Closing an energy window from both sides: 10 electrons in 7 orbitals of the molecule CC(=O)SN with its C2–O bond stretched to 2.10 Å

The molecule C₂H₅NOS (SMILES CC(=O)SN, with its heavy atoms numbered from the left), with its C2–O bond stretched from 1.20 to 2.10 Å. Bond lengths in Å: C2–S 1.77. We keep 10 electrons in 7 localized RHF/6-31G orbitals, and freeze the other 38. Filled in the mean field: 1 = σ(C2–O), 2 = s(O), 3 = p(O), 4 = p′(O), 5 = π(C2–S). Empty: 6 = π*(C2–S), 7 = σ*(C2–O).

H = Σ h_pq E_pq + ½ Σ (pq|rs)(E_pq E_rs − δ_qr E_ps), where E_pq = a_p†a_q + b_p†b_q, and a and b annihilate up and down electrons. Our bounds are for this finite model, defined by these rounded integrals, with h_pq = h_qp, (pq|rs) = (qp|rs) = (rs|pq) and all others zero. Repulsion integrals under 4 were replaced by their mean field. All energies are in millihartree.
h11 = −3786, h22 = −5662, h33 = −4961, h44 = −4966, h55 = −2375, h66 = −2752, h77 = −4759, h12 = −156, h13 = −1, h15 = 3, h17 = 632, h23 = −12, h25 = −1, h27 = 144, h35 = 2, h45 = 5, h46 = 208, h56 = −267
(11|11) = 599, (11|22) = 364, (11|33) = 355, (11|44) = 357, (11|55) = 260, (11|66) = 478, (11|77) = 436, (22|22) = 795, (22|33) = 751, (22|44) = 752, (22|55) = 162, (22|66) = 231, (22|77) = 697, (33|33) = 768, (33|44) = 693, (33|55) = 164, (33|66) = 231, (33|77) = 646, (44|44) = 770, (44|55) = 164, (44|66) = 234, (44|77) = 647, (55|55) = 436, (55|66) = 319, (55|77) = 190, (66|66) = 539, (66|77) = 301, (77|77) = 688
(12|12) = 21, (13|13) = 7, (14|14) = 8, (15|15) = 8, (16|16) = 60, (17|17) = 110, (23|23) = 152, (24|24) = 152, (27|27) = 131, (34|34) = 38, (37|37) = 34, (46|46) = 8, (47|47) = 34, (56|56) = 61, (67|67) = 12
(11|12) = 14, (11|17) = 90, (11|27) = −56, (11|45) = 7, (11|46) = 11, (11|56) = 86, (22|17) = −159, (22|27) = 13, (22|45) = −6, (22|46) = −55, (22|56) = 28, (33|12) = 9, (33|17) = −140, (33|27) = −8, (33|45) = −5, (33|46) = −48, (33|56) = 28, (44|12) = 9, (44|17) = −140, (44|27) = −9, (44|45) = −7, (44|46) = −56, (44|56) = 29, (55|17) = 39, (55|23) = 6, (55|27) = −16, (55|46) = 12, (55|56) = −53, (66|17) = 107, (66|27) = −35, (66|45) = 8, (66|46) = 24, (66|56) = 84, (77|12) = 12, (77|17) = −113, (77|27) = −24, (77|46) = −37, (77|56) = 44
(12|17) = −6, (12|27) = −51, (13|23) = 7, (13|37) = −14, (14|16) = 9, (14|24) = 7, (14|47) = −14, (14|67) = 5, (15|16) = 20, (15|67) = 8, (16|24) = 8, (16|26) = −4, (16|57) = 7, (16|67) = 25, (17|27) = −8, (17|45) = 5, (17|46) = 24, (17|56) = 25, (23|37) = −8, (24|26) = −16, (24|47) = −8, (27|46) = −4, (27|56) = −7, (34|36) = −4, (45|56) = 4, (46|56) = 4

We want a narrow window on the energy E of the lowest singlet. Is the lower bound or the trial state more at fault? The variational 2-RDM (two-electron reduced density matrix) lower bound, or bootstrap, is a semidefinite program. Its unknowns are the one- and two-body moments (expectation values), and it minimizes ⟨H⟩ under conditions that the true state meets. The moments that it finds, the minimizer, need not be those of any state. They can be taken real, and averaged over spin rotations. We start with the sum rules ⟨N⟩ = 10, ⟨E_pq N⟩ = 10⟨E_pq⟩ and ⟨S²⟩ = 0, and with ⟨O†O⟩ ≥ 0 for every O that removes two electrons (the P condition), adds two (Q) or moves one (G). At each step we try further conditions, going on to larger ones, up to a limit, if none gains much. We shortlist them by their results, and from that list keep the cheapest that gains at least half as much as the best. We then try some larger trial states, and take the smallest that would gain more than that condition did. As if full CI were out of reach, we allow at most 166 coefficients.

For orbital 1, say, α1 = a1†a1, β1 = b1†b1, α1′ = 1 − α1, n1 = E11, m1 = 2 − n1, S1 is its spin, and z1 and s1 project on zero and single occupation. A configuration lists the number of electrons in each orbital. The upper bound comes from a cheap configuration-interaction (CI) trial state, here CI in the configurations 2222200, 2022202, 0222202, 2220202, 2202202, 1221211, 0222220, 2222020 and 1222111, at −24855.190. Its main configurations, with their weights rounded down, are 2222200 95.1%, 1221211 0.99%, 2220202 0.80%, 2202202 0.70%, 0222220 0.67%, 0222202 0.61%. We start from the minimizer's likeliest configuration, and add others, now and later, in order of their gains in perturbation theory. Numbers are computed in floating point unless they are called proved. Proved bounds are rounded outwards. Unproved energies and gains can be off by 1 in their last digit, as we round them so that they add up. Working uses the printed numbers, an expectation value given without working uses the unrounded moments, and a 0 may be a small number rounded.

Step 1. P, Q and G give −24886.545, which leaves a gap of 31.355. We show a few of the moments, rounded, in units of 10⁻⁴. We mostly pick ones that differ a lot from the trial state's, or that a test below depends on.
moment | meaning | trial state | minimizer
n6 | electrons in π*(C2–S) | 333 | 2369
z1 | σ(C2–O) empty | 129 | 418
m1m4 | holes in σ(C2–O) times holes in p′(O) | 99 | 1859
S1·S7 | spin correlation of σ(C2–O) and σ*(C2–O) | −82 | −757
S4·S6 | spin correlation of p′(O) and π*(C2–S) | −69 | −1493
E71 | an electron from σ(C2–O) to σ*(C2–O) | 0 | −2193
E41² | a pair from σ(C2–O) to p′(O) | 141 | 294
Against the trial state, the minimizer changes the terms of H that move no electrons by +79.99. Among the others, it saves most on moving an electron from σ(C2–O) to σ*(C2–O) (−66.84).
With K = n6 + n7 electrons excited, ⟨K(K − 1)⟩/⟨K⟩ would be 1 for double excitations alone. It is 1.00 in the trial state and 1.23 in the minimizer, whose excitations come in larger bunches.

Erdahl's T1 condition is ⟨O†O + OO†⟩ ≥ 0 for any sum O of products of three annihilators. The three-body terms cancel. T2 is like T1, but for products of a creator followed by two annihilators. The negative eigenvalues of the whole T1 matrix, over spin orbitals, add up to −2437 in those units, with most weight on products of the orbitals 166 (14%), 167 (12%), 146 (9%) and 177 (9%). Those of T2 add up to −17706, led by 4†16 (6%), 7†16 (6%), 6†47 (5%) and 1†17 (4%).

To find the numbered tests, we scan thousands of simple inequalities at the minimizer, and pick a few that it breaks, favouring short ones with a large estimated gain.

(1) W = 3 S1·S7 − 5 S1·S6 vanishes unless σ(C2–O) has an unpaired electron. If only orbital 7 has one too, W ≥ −9/4, and if only 6 has, W ≥ −5/4. If both have, W is −½ in the quartet and −3 or 4 in the doublets. So W ≥ −3 s1.
⟨3 s1 + 3 S1·S7 − 5 S1·S6⟩ = 3(995) + 3(−757) − 5(340) = −986, which is impossible. The trial state gives 15.1.

(2) An orbital that is empty or doubly occupied acts as a spin ½ (Anderson's pseudospin), which adding a pair flips. W = ¼[(n1 − 1)(n4 − 1) + (E14² + E41²)] is a product of the pseudospins of σ(C2–O) and p′(O). It is ¼ or −¾ if neither is singly occupied, and otherwise 0. So W ≤ ¼(1 − s4).
⟨¼(1 − s4) − W⟩ = ⟨¼ m1 + ½ z4 − ¼ m1m4 − ½ E41²⟩ = ¼(1832) + ½(68) − ¼(1859) − ½(294) ≈ −120, which is impossible. The trial state gives 41.

Braces limit O to some orbitals. Three sets in braces give the orbitals for each of O's three factors. Doublet or quartet limits O to that spin. We can ask that a few orbitals have a positive reduced density matrix, with only the electron numbers and spins that the other orbitals can complete. Its higher moments are new unknowns, shared with any other condition on those orbitals.
A condition's cost is its number of Lagrange multipliers: one for an equation or inequality, and r(r + 1)/2 for each spin block with r rows, which makes 3724 for P, Q and G. Its least eigenvalue is that of its matrix at the current minimizer, in the moments' units, with a row for each distinct product of operators. Its gain is the rise in the bound when we add it and solve again. A density matrix has a row for each allowed state. Higher moments are chosen to make the least eigenvalue as large as possible, even where kept conditions share them.
To search for good orbitals for a type of condition, we estimate the gains of many choices, solve with up to three of the most promising, and list the best. Other candidates may just take the orbitals of a numbered test. In all we solve with 13 conditions, and list 7.
condition | cost | least eigenvalue | gain
(1) alone | 1 | – | 1.343
density matrix of {1,4} | 15 | −60 | 0.687
(2) for every choice of orbitals | 42 | – | 0.742
quartet T2 on {1,6,7} | 45 | −105 | 1.178
density matrix of {1,6,7} | 91 | −39 | 5.851
T2 on {1,6,7}†{6}{1,6,7} | 141 | −229 | 1.867
T1 on {1,6}{1,6,7}{5,6,7} | 146 | −176 | 2.710
We keep the density matrix of {1,6,7}, and the gap falls to 25.504.

We can also lower the upper bound. The trial state has 11 coefficients, one for each spin-adapted configuration, and we try some with more.
trial state | coefficients | fall in energy
the same CI with 2221210, 1222201, 1122202 and 1122220 added | 15 | 11.213
CI with no singly occupied orbital (DOCI) | 21 | −6.025
CISD (up to two electrons moved from 2222200) | 66 | 13.559
multireference CISD (up to two electrons moved from 2222200 or 1221211) | 146 | 16.433
We move to the same CI with 2221210, 1222201, 1122202 and 1122220 added, at −24866.403, and the gap falls to 14.291.

Step 2. The unit is now 10⁻³.
moment | meaning | trial state | minimizer
n6 | electrons in π*(C2–S) | 152 | 234
m5n6 | holes in π(C2–S) times electrons in π*(C2–S) | 14 | 55
S4·S6 | spin correlation of p′(O) and π*(C2–S) | −92 | −138
E71 | an electron from σ(C2–O) to σ*(C2–O) | −189 | −226
E61E67 | electrons from σ(C2–O) to π*(C2–S) and from σ*(C2–O) to π*(C2–S) | 9 | 3
⟨K(K − 1)⟩/⟨K⟩ is 0.96, against 0.78 in the trial state.

The negative eigenvalues of T1 add up to −78, led by 166 (15%), 477 (13%), 566 (13%) and 116 (8%). Those of T2 add up to −656, led by 1†47 (7%), 4†16 (6%), 4†56 (4%) and 7†16 (4%).

(3) This tests the amplitude for moving a pair from σ(C2–O) to π*(C2–S) with the T1 operators u = a5a6b6, v = a1a5b7 and w = a1b1a5, writing (u,v) for ⟨u†v + vu†⟩.
(u,u) = ⟨α5α6β6 + α5′α6′β6′⟩ = ⟨α5′ − α5′α6 − α5′β6 + α6β6⟩ = 15 − 15 − 13 + 16 = 3
(v,v) = ⟨α1α5β7 + α1′α5′β7′⟩ = ⟨β7 + α1′α5′ − α1′β7 − α5′β7⟩ = 104 + 0 − 27 − 3 = 74
(w,w) = ⟨α1β1α5 + α1′β1′α5′⟩ = ⟨1 − α1′ − β1′ − α5′ + α1′β1′ + α1′α5′ + β1′α5′⟩ = 1000 − 88 − 88 − 15 + 24 + 0 + 4 = 837
(u,v) = ⟨−a6†b6†b7a1⟩ = −1
(u,w) = ⟨a6†b6†b1a1⟩ = −59
(v,w) = ⟨−b7†b1 + b7†b1α1′ + b7†b1α5′⟩ = −(−113) + 21 + (−2) = 132
For O = 11u − 2v + w, (O,O) = 121(3) + 4(74) + 837 − 44(−1) + 22(−59) − 4(132) = −286, which is impossible. The trial state gives 122.

We solve with 11 conditions, and list 7.
condition | cost | least eigenvalue | gain
T1 on {5}{1,6}{1,6,7} | 42 | −2.6 | 0.195
T1 on {1,6}{1,6,7}{5,6,7} | 146 | −3.7 | 0.310
T1 on {1,5,6,7} | 220 | −3.8 | 0.334
quartet T2 on {1,4,6,7} | 300 | −9.3 | 0.910
density matrix of {1,5,6,7} | 507 | −0.53 | 4.600
T1 on {1,5,7}{1,4,6,7}{4,5,6,7} | 796 | −9.6 | 1.503
T2 on {1,4}†{1,6,7}{1,4,5,6} | 991 | −6.8 | 0.972
We keep the density matrix of {1,5,6,7}, and the gap falls to 9.691.

trial state | coefficients | fall in energy
the same CI with 2121211, 0221212, 0220222, 2220220, 1222021, 2222110, 2122111 and 0222112 added | 25 | 4.406
CI with at most two singly occupied orbitals | 126 | −14.573
multireference CISD (up to two electrons moved from 2222200 or 1221211) | 146 | 5.220
CISDT (up to three electrons moved from 2222200) | 146 | 4.646
We move to multireference CISD (up to two electrons moved from 2222200 or 1221211), at −24871.623, and the gap falls to 4.471.

Step 3. The unit is now 10⁻⁴.
moment | meaning | trial state | minimizer
m4 | holes in p′(O) | 2108 | 2395
n6 | electrons in π*(C2–S) | 2195 | 2539
S4·S6 | spin correlation of p′(O) and π*(C2–S) | −1333 | −1569
E71 | an electron from σ(C2–O) to σ*(C2–O) | −2187 | −2397
E71E64 | electrons from σ(C2–O) to σ*(C2–O) and from p′(O) to π*(C2–S) | −5348 | −6074
Against the trial state, the minimizer changes the terms of H that move no electrons by +16.93. Among the others, it saves most on moving an electron from σ(C2–O) to σ*(C2–O) (−11.48), then two electrons from σ(C2–O) and p′(O) to π*(C2–S) and σ*(C2–O) (−3.48).

The negative eigenvalues of T1 add up to −576, led by 166 (19%), 467 (11%), 466 (10%) and 167 (9%). Those of T2 add up to −4269, led by 4†16 (8%), 4†17 (5%), 1†46 (5%) and 6†47 (4%).

We solve with 7 conditions, and list 4.
condition | cost | least eigenvalue | gain
quartet T2 on {1,4,6,7} | 300 | −89 | 0.504
density matrix of {1,4,6,7} | 507 | −8.3 | 1.708
T1 on {1,5,7}{1,4,6,7}{4,5,6,7} | 796 | −95 | 0.532
T2 on {1,4,6}†{4,6,7}{1,4,6,7} | 1206 | −99 | 0.544
We keep the density matrix of {1,4,6,7}, and the gap falls to 2.763.

trial state | coefficients | fall in energy
the same CI with 0222022, 2022022 and 0022222 added | 149 | 0.244
the same CI with 0222022, 2022022, 0022222, 0202222, 2122021, 2202022, 2220022 and 2202112 added | 154 | 0.345
The condition gained more, so the trial state stays.

Step 4.
moment | meaning | trial state | minimizer
n6 | electrons in π*(C2–S) | 2195 | 2428
n7 | electrons in σ*(C2–O) | 1734 | 1950
S4·S6 | spin correlation of p′(O) and π*(C2–S) | −1333 | −1465
E64 | an electron from p′(O) to π*(C2–S) | 3973 | 4056
E71 | an electron from σ(C2–O) to σ*(C2–O) | −2187 | −2306

The negative eigenvalues of T1 add up to −63, led by 566 (38%), 166 (17%), 467 (9%) and 167 (8%). Those of T2 add up to −850, led by 2†26 (5%), 4†16 (5%), 4†56 (4%) and 2†24 (4%).

We solve with 14 conditions, and list 7.
condition | cost | least eigenvalue | gain
T1 on {1,2,3,4} | 220 | 7555 | 0.000
quartet T2 on {1,2,4,7} | 300 | −1.5 | 0.023
density matrix of {1,2,6,7} | 507 | −0.45 | 0.652
quartet T2 on {1,2,4}†{1,4,5,6,7}{2,4,5,6,7} | 1035 | −7.9 | 0.197
T2 on {1,4,6}†{4,6,7}{1,4,6,7} | 1206 | 7.1 | 0.000
T1 on {1,5}{1,2,4,6,7}{2,4,5,6,7} | 1411 | −12 | 0.229
T1 on {1,2,4,5,6,7} | 2695 | −14 | 0.301
The last addition has cut the gain of T2 on {1,4,6}†{4,6,7}{1,4,6,7} from 0.544 to 0.000. We keep the density matrix of {1,2,6,7}, and the gap falls to 2.111.

trial state | coefficients | fall in energy
the same CI with 0222022, 2022022 and 0022222 added | 149 | 0.244
the same CI with 0222022, 2022022, 0022222, 0202222, 2122021, 2202022, 2220022 and 2202112 added | 154 | 0.345
The condition gained more, so the trial state stays.

Step 5.
moment | meaning | trial state | minimizer
m3 | holes in p(O) | 83 | 154
n6 | electrons in π*(C2–S) | 2195 | 2381
n7 | electrons in σ*(C2–O) | 1734 | 1901
E64 | an electron from p′(O) to π*(C2–S) | 3973 | 4017
E71 | an electron from σ(C2–O) to σ*(C2–O) | −2187 | −2273
Against the trial state, the minimizer changes the terms of H that move no electrons by +8.48. Among the others, it saves most on moving an electron from σ(C2–O) to σ*(C2–O) (−5.41).

The negative eigenvalues of T1 add up to −53, led by 566 (41%), 467 (14%), 166 (12%) and 167 (7%). Those of T2 add up to −776, led by 2†26 (5%), 4†56 (5%), 2†24 (4%) and 4†16 (3%).

T2′ extends T2 by letting each of its two squares add its own single annihilators, on any of the same orbitals, to O.
We solve with 15 conditions, and list 9.
condition | cost | least eigenvalue | gain
density matrices of {1,2,3}, {1,2,4}, {1,2,5} and {1,3,4} | 364 | 0 | 0.001
density matrix of {1,2,4,6} | 507 | −0.33 | 0.149
T1 on {1,2,4,5,6,7} | 2695 | −13 | 0.265
quartet T2 on {1,2,4,5,6,7} | 4095 | −12 | 0.239
T1 on {1,5,7}{1,2,3,4,6,7}{2,3,4,5,6,7} | 4774 | −11 | 0.257
all of T1 | 6958 | −14 | 0.302
quartet T2 on {1,2,3,4,6,7}†{1,3,4,5,6,7}{2,3,4,5,6,7} | 8001 | −12 | 0.212
quartet T2 | 10878 | −12 | 0.254
T2′ on {2,4,5,7}†{2,4,6,7}{1,2,5,6,7} | 10912 | −8.5 | 0.198
We keep T1 on {1,2,4,5,6,7}, and the gap falls to 1.846.

trial state | coefficients | fall in energy
the same CI with 0222022, 2022022 and 0022222 added | 149 | 0.244
the same CI with 0222022, 2022022, 0022222, 0202222, 2122021, 2202022, 2220022 and 2202112 added | 154 | 0.345
We move to the same CI with 0222022, 2022022, 0022222, 0202222, 2122021, 2202022, 2220022 and 2202112 added, at −24871.968, and the gap falls to 1.501.

We stop here, as the conditions' gains have become small next to their total so far.

These five additions cost 4307. Leaving out each addition in turn would lose 0.000, 2.433, 1.129, 0.616 and 0.265. So the density matrix of {1,6,7} could now be dropped. For comparison, with the last trial state, P, Q and G would leave 7.319 with all of T1 at a cost of 6958, or 1.742 with all of T2′ at a cost of 74781.

For the conditions that we kept, the Lagrange multipliers write H as a constant plus terms with nonnegative expectation values (a sum-of-squares certificate, too long to print). Rounding them and the trial state, checking in exact arithmetic and rounding the result outwards proves −24873.470 ≤ E ≤ −24871.968.
Evaluating the certificate in the trial state shows where the remaining gap is, rounded so as to add up: 0.232 in Q, 0.560 in G, 0.002 in the density matrix of {1,6,7}, 0.253 in the density matrix of {1,5,6,7}, 0.235 in the density matrix of {1,4,6,7}, 0.062 in the density matrix of {1,2,6,7} and 0.157 in T1 on {1,2,4,5,6,7}. The other condition has under 0.001. Full CI, which is affordable here, gives −24871.991, so 0.023 of the gap is the trial state's own error.